Is there a bond in the 12mπ state of CH⁶⁺?

An electron in ℝ³ has H = −½Δ − 6/r_A − 1/r_B in atomic units, with A and B fixed R apart. In ξ = (r_A+r_B)/R and η = (r_B−r_A)/R, the level that becomes 12m in the united atom, 12mπ, has axial angular momentum m = 1, 2 nodes in ξ and 8 nodes in η. With its energy E(R), does W = E + 6/R have a well, or dip under its limit at infinite R?

Bounds are rounded outwards (lower ones down, upper ones up), with distances after "good to" rounded up. The percentage and the limit on t come from the printed numbers, and are rounded down.

The levels 4pπ, 5dπ, … differ only in η nodes and never cross. At large R the first 8 go to A's n = 4 to 11, so 12mπ ends at −1/8 on A, with n = 12 and parabolic numbers n₁ = 2, n₂ = 8. There W ≈ −1/8 + 5/R − 18/R² − 146/R³ (uncertified), which repels at long range through the charges 1 and 5 of the fragments.

With E = −2p²/R², 2r_Ar_B(H−E) is the sum of X = −∂(ξ²−1)∂ + 1/(ξ²−1) + p²(ξ²−1) − 7Rξ on ξ > 1 and Y = −∂(1−η²)∂ + 1/(1−η²) + p²(1−η²) − 5Rη on |η| < 1. X's third eigenvalue α and Y's ninth β grow with p and cancel at the level, so 12mπ lies above a trial energy exactly when α + β > 0 there. On Laguerre and Legendre series, X and Y are diagonal plus a sum of squares. Dropping the squares beyond a cut gives exact floors under α and β, and zeroing the coefficients beyond it gives ceilings. At R = 37, cuts at N Laguerre and L Legendre terms give:
N | L | W ≥ | W ≤ | above −1/8?
4 | 12 | −0.153 | 0.027 | undecided
4 | 14 | −0.090 | 0.014 | yes
5 | 16 | −0.056 | 0.001 | yes
5 | 18 | −0.013 | −0.003 | yes
6 | 20 | −0.008 | −0.005 | yes
7 | 23 | −0.007 | −0.006 | yes

By the virial theorem the product RE falls as R grows, with slope −⟨−½Δ⟩. So a floor under E at R keeps W ≥ −1/8 inwards as far as (RE + 6)/(−1/8). From R = 150:
E(150) ≥ −0.133, so RW ≥ 150×(−0.133) + 6 = −13.95, good to 112.
E(112) ≥ −0.136, so RW ≥ 112×(−0.136) + 6 = −9.232, good to 74.
E(74) ≥ −0.143, so RW ≥ 74×(−0.143) + 6 = −4.582, good to 37.
E(37) ≥ −0.169, so RW ≥ 37×(−0.169) + 6 = −0.253, good to 3.
E(3) ≥ −0.171, so RW ≥ 3×(−0.171) + 6 = 5.487, which isn't negative.
These 5 steps (60 ms) prove W ≥ −1/8 for all R ≤ 150. They exclude neither a well above −1/8 nor one beyond 150. The 5/R alone would allow steps of 5/(1/8) ≈ 40; the first is 38, and the shortest but the last 34.

At R = 37, E ≤ −0.1682 lies at least 0.0432 under −1/8, which is at least 26.6% of the repulsion 6/37. Multiplying both charges by t and dividing R by t multiplies E by t² and the repulsion by t³, so 12mπ would dip under its limit for t < 0.266.